Spin conditions in density-matrix bounds: CaN, (5e, 6o)

The bond length is set to 2.24 Å. H is the Coulomb Hamiltonian of 5 electrons in the 6 natural orbitals of a CASSCF/def2-SVP solution, averaged equally over ⁴B₁ and ²B₁, with 11 inner orbitals (7 a₁, 2 b₁, 2 b₂) kept full. This finite model is defined by its integrals in double precision, and its lower bounds say nothing about the continuum.

Orbitals (C2v labels; main atomic weights; outer means beyond the valence shells):
1 (b₂): N 2pπ
2 (a₁): σ; N 2p 46%, Ca 4s 46%
3 (b₁): N 2pπ
4 (a₁): σ*; N 2p 50%, Ca 4s 39%
5 (b₂): outer π
6 (b₁): outer N pπ

The determinant Φ with occupations |211100⟩ and unpaired spins up lies at −730.9804 hartree. E is H's lowest quartet eigenvalue, in millihartree (mEh) from there, and −E will be called the correlation energy. How much does each way of imposing the spin tighten the lower bound, and can the bounds order the quartet and the doublet of this H?

Energy bounds are rounded outwards (lower ones down, upper ones up). The gaps and percentages that follow come from the printed numbers, and are rounded up where marked ≤.

⟨H⟩ is linear in the one- and two-electron density matrices (the moments), so its minimum under conditions that every state obeys is a lower bound, here certified in interval arithmetic. The minimizing moments are called the optimum. With annihilators a, occupations n = a†a and their total N, ⟨B†B⟩ ≥ 0 for any linear combination B of monomials aa (D), a†a† (Q) or a†a (G). For aaa (T1) or a†aa (T2), the three-electron terms cancel in ⟨B†B + BB†⟩ ≥ 0. T2′ is ⟨B†B + CC†⟩ ≥ 0, where C is of type a†aa and B adds single annihilators to it.

Full CI (20 ⁴B₁ functions) gives a state Ψ with the leading weights |211100⟩ 0.975, |011120⟩ 0.012, |110111⟩ 0.0082, |111110⟩ 0.0034, |121010⟩ 0.00066, |101210⟩ 0.00042 and occupations 1.962, 1.000, 0.992, 1.000, 0.038, 0.009. Ψ proves E ≤ −29.187 and is numerically exact, so a lower bound's gap to that is its own slack. The lowest doublet (²B₁, led by |221000⟩ 0.528, |201200⟩ 0.251) is at most −33.827 and the lowest sextet (⁶B₁, led by |111110⟩ 0.9976, |110111⟩ 0.0024) is at most 318.9.

With only ⟨X(N − 5)⟩ = 0, for X = 1 or a†a, every spin is admitted, so the doublet caps the bound at −33.827. ⟨X(S_z − 3/2)⟩ = 0 admits every S ≥ 3/2. ⟨S²⟩ = 15/4 on spin-averaged moments admits mixtures, such as 5/8 doublet and 3/8 sextet (5/8×3/4 + 3/8×35/4 = 15/4). Those trial states give 5/8×(−33.827) + 3/8×318.9 ≈ 98.4, which is above E, so this mixture does no harm. One can also fix ⟨S²⟩ together with any S_z of the quartet. In the top component, S_z = 3/2, which is Ψ's and has 4 ↑ and 1 ↓ electrons, ⟨S₋S₊⟩ = 15/4 − 3/2×5/2 = 0, so ⟨XS₊⟩ = 0 as well.

Lower bounds on E, with gaps over the correlation energy:
imposed | moments | DQG | DQG+T1 | DQG+T1+T2′ | seconds | ⟨S²⟩ at DQG
no spin | 120 | −49.05 (68%) | −45.17 (55%) | −34.57 (18%) | 0.06/0.1/0.3 | 0.90
S², averaged | 120 | −41.96 (44%) | −36.73 (26%) | −29.673 (1.7%) | 0.06/0.1/0.4 | 3.75
S_z = 3/2 alone | 276 | −29.540 (1.2%) | −29.298 (0.38%) | −29.188 (≤ 0.0035%) | 0.1/0.3/1.2 | 3.75
S², S_z = 1/2 | 276 | −40.68 (39%) | −34.25 (17%) | −29.461 (0.94%) | 0.1/0.2/1.2 | 3.75
S², S_z = 3/2, S₊ | 276 | −29.535 (1.2%) | −29.295 (0.37%) | −29.188 (≤ 0.0035%) | 0.2/0.3/1.2 | 3.75

The top component closes 97% of the averaged DQG gap.

Even in the top component, the DQG optimum violates T1, for example on orbitals 1, 3 [N 2pπ], 5 [outer π] and 6 [outer N pπ]. Take B₁ = a₆↑a₅↓a₅↑, B₂ = a₅↑a₃↑a₁↓ and B₃ = a₅↓a₃↑a₁↑ (braces are anticommutators).
rounded mean of | Ψ | DQG
{B₁†, B₁} = n₅↑n₅↓n₆↑ + (1−n₅↑)(1−n₅↓)(1−n₆↑) = 1 − n₅↑ − n₅↓ − n₆↑ + n₅↑n₅↓ + n₅↑n₆↑ + n₅↓n₆↑ | 0.97476 | 0.97427
{B₂†, B₂} = n₁↓n₃↑n₅↑ + (1−n₁↓)(1−n₃↑)(1−n₅↑) | 0.00583 | 0.00597
{B₃†, B₃} = n₁↑n₃↑n₅↓ + (1−n₁↑)(1−n₃↑)(1−n₅↓) | 0.00413 | 0.00426
{B₁†, B₂} = [n₅↑ + (1−n₅↑)]a†₅↓a†₆↑a₃↑a₁↓ = a†₅↓a†₆↑a₃↑a₁↓ | −0.06926 | −0.07030
{B₁†, B₃} = −[n₅↓ + (1−n₅↓)]a†₅↑a†₆↑a₃↑a₁↑ = −a†₅↑a†₆↑a₃↑a₁↑ | 0.05520 | 0.05782
{B₂†, B₃} = [n₃↑ + (1−n₃↑)]a†₁↓a†₅↑a₅↓a₁↑ = a†₁↓a†₅↑a₅↓a₁↑ | −0.00297 | −0.00302
For B = B₁ + 7B₂ − 7B₃, the last column gives ⟨B†B + BB†⟩ = 0.97427 + 49×0.00597 + 49×0.00426 − 14×0.07030 − 14×0.05782 + 98×0.00302 = −0.02218, against 0.01142 in Ψ. Alone, this 3×3 block gives E ≥ −29.502, closing 9.5% of the gap.

There too, the DQG optimum violates T2, for example on orbitals 1, 3 [N 2pπ], 5 [outer π] and 6 [outer N pπ]. Take B₁ = a†₅↓a₃↑a₁↑, B₂ = a†₁↓a₆↑a₁↑ and B₃ = a†₅↓a₆↑a₅↑.
rounded mean of | Ψ | DQG
{B₁†, B₁} = n₁↑n₃↑(1−n₅↓) + (1−n₁↑)(1−n₃↑)n₅↓ = n₅↓ + n₁↑n₃↑ − n₁↑n₅↓ − n₃↑n₅↓ | 0.97628 | 0.97579
{B₂†, B₂} = n₁↑(1−n₁↓)n₆↑ + (1−n₁↑)n₁↓(1−n₆↑) | 0.00583 | 0.00598
{B₃†, B₃} = n₅↑(1−n₅↓)n₆↑ + (1−n₅↑)n₅↓(1−n₆↑) | 0.00414 | 0.00427
{B₁†, B₂} = −[n₁↑ + (1−n₁↑)]a†₁↓a†₃↑a₆↑a₅↓ = −a†₁↓a†₃↑a₆↑a₅↓ | 0.06926 | 0.07030
{B₁†, B₃} = [(1−n₅↓) + n₅↓]a†₁↑a†₃↑a₆↑a₅↑ = a†₁↑a†₃↑a₆↑a₅↑ | −0.05520 | −0.05782
{B₂†, B₃} = [n₆↑ + (1−n₆↑)]a†₁↑a†₅↓a₅↑a₁↓ = a†₁↑a†₅↓a₅↑a₁↓ | −0.00297 | −0.00302
For B = B₁ − 7B₂ + 7B₃, the last column gives ⟨B†B + BB†⟩ = 0.97579 + 49×0.00598 + 49×0.00427 − 14×0.07030 − 14×0.05782 + 98×0.00302 = −0.01968, against 0.01343 in Ψ. Alone, this 3×3 block gives E ≥ −29.512, closing 6.6% of the gap.

With averaged moments, the DQG optimum violates T1, for example on orbitals 2 [σ], 4 [σ*] and 5 [outer π]. Take B₁ = a₅↑a₄↑a₂↓ and B₂ = a₅↑a₄↓a₂↑.
rounded mean of | averaged Ψ | DQG
{B₁†, B₁} = n₂↓n₄↑n₅↑ + (1−n₂↓)(1−n₄↑)(1−n₅↑) = 1 − n₂↓ − n₄↑ − n₅↑ + n₂↓n₄↑ + n₂↓n₅↑ + n₄↑n₅↑ | 0.166 | 0.148
{B₂†, B₂} = n₂↑n₄↓n₅↑ + (1−n₂↑)(1−n₄↓)(1−n₅↑) | 0.167 | 0.147
{B₁†, B₂} = [n₅↑ + (1−n₅↑)]a†₂↓a†₄↑a₄↓a₂↑ = a†₂↓a†₄↑a₄↓a₂↑ | 0.166 | 0.158
In the last column the cross term's size exceeds the Cauchy–Schwarz limit √(0.148×0.147) = 0.147. For B = B₁ − B₂, ⟨B†B + BB†⟩ = 0.148 + 0.147 − 2×0.158 = −0.021, against 0.001 in the averaged Ψ.

The doublet is bounded with averaged moments and ⟨S²⟩ = 3/4. With the top component's bounds and the two trial energies, that encloses its height above the quartet.
conditions | doublet ≥ | at least | at most
DQG | −49.01 | −49.01 − (−29.187) = −19.823 | −33.827 − (−29.535) = −4.292
DQG+T1 | −45.16 | −45.16 − (−29.187) = −15.973 | −33.827 − (−29.295) = −4.532
DQG+T1+T2′ | −34.326 | −34.326 − (−29.187) = −5.139 | −33.827 − (−29.188) = −4.639
DQG proves that the doublet is the lower of the two in these orbitals, and the last rung pins the splitting to a width of 0.500, or 11% of the trial energies' difference.